Certifying the spin gap of 7-azaindole in the Hubbard model

The molecule is C₇H₆N₂, with the SMILES c1cnc2[nH]ccc2c1. Its nine heavy atoms, numbered in that order, have one π orbital each, and the 10 bonds are 1–2–…–9, 1–9 and 4–8. The Hamiltonian is H = −t Σ hᵢⱼ + Σ εᵢnᵢ + U Σ nᵢ↑nᵢ↓, where hᵢⱼ = Σσ (c†ᵢσ cⱼσ + h.c.) hops along a bond. Here t = 1 and U = 3, so energies are in units of t. The site energy εᵢ is −0.5 on nitrogen 3, −3 on nitrogen 5, and 0 elsewhere.

For 10 π electrons in this finite lattice model, E(S) is the lowest energy with total spin S. Which spin lies lowest, and by how much?

Bounds are rounded outwards (lower ones down, upper ones up). Gaps and percentages come from the rounded numbers.

The Hückel levels are −3.653, −2.060, −1.463, −1, −0.643, 0.733, 1.072, 1.409 and 2.106, so 10 free electrons close a shell below a gap of 1.376. Atom by atom, the frontier orbitals are (0.07, 0.36, 0.16, −0.33, −0.10, 0.57, 0.47, −0.27, −0.31) at −0.643 and (0.11, 0.44, −0.43, 0.09, 0.09, −0.44, 0.23, 0.27, −0.52) at 0.733. The table has the first four of the five possible spins.

S | multiplets | free electrons | E(S) ≤ (Lanczos vector)
0 | 5,292 | −17.64 | −10.070
1 | 7,560 | −16.26 | −9.184
2 | 2,700 | −14.19 | −7.959
3 | 315 | −11.32 | −6.350

The trial states suggest Δ = E(1) − E(0) ≈ 0.886, but a positive lower bound on Δ needs a lower bound on E(1) above −10.070. We minimize ⟨H⟩ over moments for which ⟨A†B⟩ is a positive semidefinite matrix, and verify the dual solution in interval arithmetic. The sector enters as ⟨A†Z⟩ = 0 for Z = Σnᵢ − 10 and the total Sᶻ − S and S⁺, which annihilate a multiplet's top state. Rung 0 draws A and B from 1, cᵢσ, nᵢ, nᵢ↑nᵢ↓, cᵢ↑cᵢ↓ and the spins Sᵢ, and each later rung adds a family, all together with adjoints, spin-rotated images and i ↔ j.

rung | added | moments | seconds | E(0) ≥ | E(1) ≥ | Δ ≥ | Δ ≤
0 | – | 270 and 495 | 0.3 | −14.611 | −13.175 | −3.105 | 5.427
1 | nᵢ↓cᵢ↑ on the 9 atoms | 378 and 711 | 0.6 | −10.576 | −9.923 | 0.147 | 1.392
2 | Sᶻᵢcⱼ↑ + S⁻ᵢcⱼ↓ on the 10 bonds | 825 and 1644 | 4.2 | −10.289 | −9.487 | 0.583 | 1.105
3 | nᵢcⱼ↑ on the 10 bonds | 1541 and 3102 | 22 | −10.263 | −9.448 | 0.622 | 1.079
4 | c†ᵢσ cⱼσ′ and cᵢσ cⱼσ′ on the 10 bonds | 1974 and 4287 | 50 | −10.248 | −9.433 | 0.637 | 1.064

Rung 1 is the first to prove Δ > 0, and the last bracket is 48% as wide as the expected gap. For the other spins, rung 1 without the condition on S⁺ gives E(S) ≥ −8.559 for all S ≥ 2. So the ground state is a singlet, and these bounds put every other spin at least 0.637 higher. The differences of each rung's two lower bounds, 0.653, 0.802, 0.815 and 0.815 from rung 1 on, are only estimates. At rung 2, a rotation-invariant mixture with only ⟨S²⟩ ≥ 2 has 825 moments and gives E(1) ≥ −10.294, a loss of 0.807. Keeping Sᶻ = 1 but dropping the condition on S⁺ gives −9.491, a loss of 0.004.

Some uncertified moments at rung 4, beside the trial states', are:

moment | S = 0, optimum | S = 0, trial | S = 1, optimum | S = 1, trial
⟨Sᶻ₁⟩ | 0.000 | 0.000 | 0.049 | −0.002
⟨Sᶻ₂⟩ | 0.000 | 0.000 | 0.129 | 0.158
⟨Sᶻ₃⟩ | 0.000 | 0.000 | 0.137 | 0.139
⟨Sᶻ₄⟩ | 0.000 | 0.000 | 0.063 | 0.034
⟨Sᶻ₅⟩ | 0.000 | 0.000 | 0.030 | 0.023
⟨Sᶻ₆⟩ | 0.000 | 0.000 | 0.233 | 0.266
⟨Sᶻ₇⟩ | 0.000 | 0.000 | 0.119 | 0.111
⟨Sᶻ₈⟩ | 0.000 | 0.000 | 0.035 | 0.036
⟨h₁₂⟩ | 1.125 | 1.115 | 1.122 | 1.159
⟨h₁₉⟩ | 1.217 | 1.242 | 0.970 | 0.995
⟨h₂₃⟩ | 1.196 | 1.227 | 0.892 | 0.774
⟨h₃₄⟩ | 1.093 | 1.078 | 1.048 | 1.131
⟨h₄₅⟩ | 0.742 | 0.735 | 0.698 | 0.666
⟨h₄₈⟩ | 1.023 | 1.065 | 0.917 | 0.916
⟨h₅₆⟩ | 0.743 | 0.726 | 0.711 | 0.677
⟨h₆₇⟩ | 1.395 | 1.440 | 0.889 | 0.841
electrons per orbital at −1.000 | 1.844 | 1.870 | 1.640 | 1.704
electrons per orbital at −0.643 | 1.787 | 1.841 | 1.293 | 1.243
electrons per orbital at 0.733 | 0.228 | 0.171 | 0.759 | 0.811
electrons per orbital at 1.072 | 0.147 | 0.129 | 0.290 | 0.256